Bottom of the lowest band, from local energies, in an orthorhombic lattice with space group Pca2₁

A particle in the infinite continuum has H = −∇² + V, where

V = −C₁ + 1.5 C₂ − 1.5 C₃ + 2.5 C₄
C₁ = cos y
C₂ = sin 2z
C₃ = sin x sin y
C₄ = cos x sin y sin z

The coordinates are the phases bᵢ·r of the cell's reciprocal basis, so ∇² = ∂x² + 1.5∂y² + 0.5∂z², with energies in units of ħ²b₁²/2m. Reciprocal vectors G = (h, j, l) have integer entries, and |G|² = h² + 1.5j² + 0.5l². Bound the least energy E₀, which is measured from V's mean.

Bounds and percentage ranges are rounded outwards (lower limits down, upper ones up). Percentages come from the printed numbers.

Term by term V ≥ −(1×1 + 1.5×1 + 1.5×1 + 2.5×1) = −6.5, and subdividing the cell proves V ≥ v = −4.14. To improve on E₀ ≥ −4.14, write H = (∇ + ∇S)†·(∇ + ∇S) + ε, with S real and periodic. Here ε = V + ∇²S − |∇S|² is the local energy of exp(−S). The first term is nonnegative and annihilates exp(−S), so min ε ≤ E₀ ≤ max ε (Barta).

Build S from C₁, C₂, C₃ and C₄. Each symmetrized wave C below has −∇²C = tC, so its coefficient in ∇Cᵢ·∇Cⱼ is that in CᵢCⱼ times (tᵢ + tⱼ − t)/2.

wave | t | size at most
C₁ | 1.5 | 1
C₂ | 2 | 1
C₃ | 2.5 | 1
C₄ | 3 | 1
C₅ = cos 2z | 2 | 1
C₆ = cos x sin y cos z | 3 | 1
C₇ = cos y sin 2z | 3.5 | 1
C₈ = cos 2x | 4 | 1
C₉ = sin 2x sin z | 4.5 | 1
C₁₀ = sin x sin y sin 2z | 4.5 | 1
C₁₁ = cos 2x cos 2z | 6 | 1
C₁₂ = cos 2y | 6 | 1
C₁₃ = sin x sin 2y | 7 | 1
C₁₄ = cos x sin y cos 3z | 7 | 1
C₁₅ = cos x sin 2y sin z | 7.5 | 1
C₁₆ = cos 2y cos 2z | 8 | 1
C₁₇ = cos 4z | 8 | 1
C₁₈ = cos 2x cos 2y | 10 | 1
C₁₉ = sin 2x cos 2y sin z | 10.5 | 1
C₂₀ = cos 2x cos 2y cos 2z | 12 | 1

C₁² = 1/2 + (1/2) C₁₂, so |∇C₁|² = 3/4 − (3/4) C₁₂
C₁C₂ = C₇, so ∇C₁·∇C₂ = 0
C₁C₃ = (1/2) C₁₃, so ∇C₁·∇C₃ = −(3/4) C₁₃
C₁C₄ = (1/2) C₁₅, so ∇C₁·∇C₄ = −(3/4) C₁₅
C₂² = 1/2 − (1/2) C₁₇, so |∇C₂|² = 1 + C₁₇
C₂C₃ = C₁₀, so ∇C₂·∇C₃ = 0
C₂C₄ = (1/2) C₆ − (1/2) C₁₄, so ∇C₂·∇C₄ = (1/2) C₆ + (1/2) C₁₄
C₃² = 1/4 − (1/4) C₈ − (1/4) C₁₂ + (1/4) C₁₈, so |∇C₃|² = 5/8 − (1/8) C₈ + (1/8) C₁₂ − (5/8) C₁₈
C₃C₄ = (1/4) C₉ − (1/4) C₁₉, so ∇C₃·∇C₄ = (1/8) C₉ + (5/8) C₁₉
C₄² = 1/8 − (1/8) C₅ + (1/8) C₈ − (1/8) C₁₁ − (1/8) C₁₂ + (1/8) C₁₆ − (1/8) C₁₈ + (1/8) C₂₀, so |∇C₄|² = 3/8 − (1/4) C₅ + (1/8) C₈ − (1/8) C₁₆ + (1/4) C₁₈ − (3/8) C₂₀

For S = s₁C₁ + s₂C₂ + s₃C₃ + s₄C₄, ε has mean −0.75 s₁² − s₂² − 0.625 s₃² − 0.375 s₄², and its terms include C₁ times −1 − 1.5 s₁, C₂ times 1.5 − 2 s₂, C₃ times −1.5 − 2.5 s₃ and C₄ times 2.5 − 3 s₄.

The coefficients −2/3, 0.75, −0.6 and 5/6 would make ∇²S cancel V. Tuned for a term-by-term estimate, S = 0.09 C₂ − 0.53 C₃ + 0.83 C₄ gives
ε = −0.442 − C₁ + 1.32 C₂ − 0.175 C₃ + 0.01 C₄ + 0.172225 C₅ − 0.0747 C₆ − 0.051 C₈ + 0.109975 C₉ − 0.0351125 C₁₂ − 0.0747 C₁₄ + 0.0861125 C₁₆ − 0.0081 C₁₇ + 0.0033375 C₁₈ + 0.549875 C₁₉ + 0.2583375 C₂₀.
The waves add up to at most 3.929 in size, so E₀ ≥ −4.38, which is no better than v.

Tuned for the true minimum, S = −0.33 C₁ + 0.43 C₂ − 0.39 C₃ + 0.56 C₄ gives
ε = −0.4792375 − 0.505 C₁ + 0.64 C₂ − 0.525 C₃ + 0.82 C₄ + 0.0784 C₅ − 0.2408 C₆ − 0.0201875 C₈ + 0.0546 C₉ + 0.0626625 C₁₂ + 0.19305 C₁₃ − 0.2408 C₁₄ − 0.2772 C₁₅ + 0.0392 C₁₆ − 0.1849 C₁₇ + 0.0166625 C₁₈ + 0.273 C₁₉ + 0.1176 C₂₀.
Subdivision proves −1.80 ≤ ε ≤ 1.6 everywhere.

Since min ε is concave in S, it can be maximized numerically, and then proved by subdivision. The listed waves join S in order of their terms' sizes in the last ε above. The shortfall is measured from the upper end of −1.156 ≤ E₀ ≤ −1.155, which Ritz's method and a Schur complement give in 480 fully symmetric functions (the ground state is positive, so it has that symmetry).

waves in S | rounded coefficients of C₁, C₂, C₃, C₄ | E₀ ≥ | relative shortfall | time
C₁, C₂, C₃ and C₄ | −0.33, 0.42, −0.38, 0.56 | −1.791 | 55% | 76 ms
+ C₁₅, C₁₉ | −0.32, 0.38, −0.42, 0.66 | −1.780 | 54% (little gain) | 0.2 s
+ C₆, C₁₃, C₁₄ | −0.46, 0.45, −0.48, 0.67 | −1.560 | 35% | 0.5 s
+ C₅, C₉, C₁₂, C₁₇, C₂₀ | −0.45, 0.56, −0.48, 0.70 | −1.341 | 16% | 4.7 s
+ C₇, C₈, C₁₀, C₁₁, C₁₆, C₁₈ | −0.45, 0.57, −0.49, 0.70 | −1.325 | 15% | 4.1 s
+ 20 more from the previous row's ε | −0.48, 0.60, −0.51, 0.73 | −1.259 | 9.0% | 1.5 s

Add one wave to C₁, C₂, C₃ and C₄ and optimize again, for six of the 16 others. C₆ with a rounded coefficient of −0.020 gives E₀ ≥ −1.748 (removing 6.8% of the shortfall), C₁₄ with −0.012 gives −1.749 (6.6%) and C₁₇ with −0.036 gives −1.663 (20%). C₁₃, C₁₅ and C₁₉ each remove little or nothing.

Second-order perturbation theory gives −1²×(1/2)/1.5 − 1.5²×(1/2)/2 − 1.5²×(1/4)/2.5 − 2.5²×(1/8)/3 ≈ −1.381, which is provably too low, by 19% to 20% of |E₀|.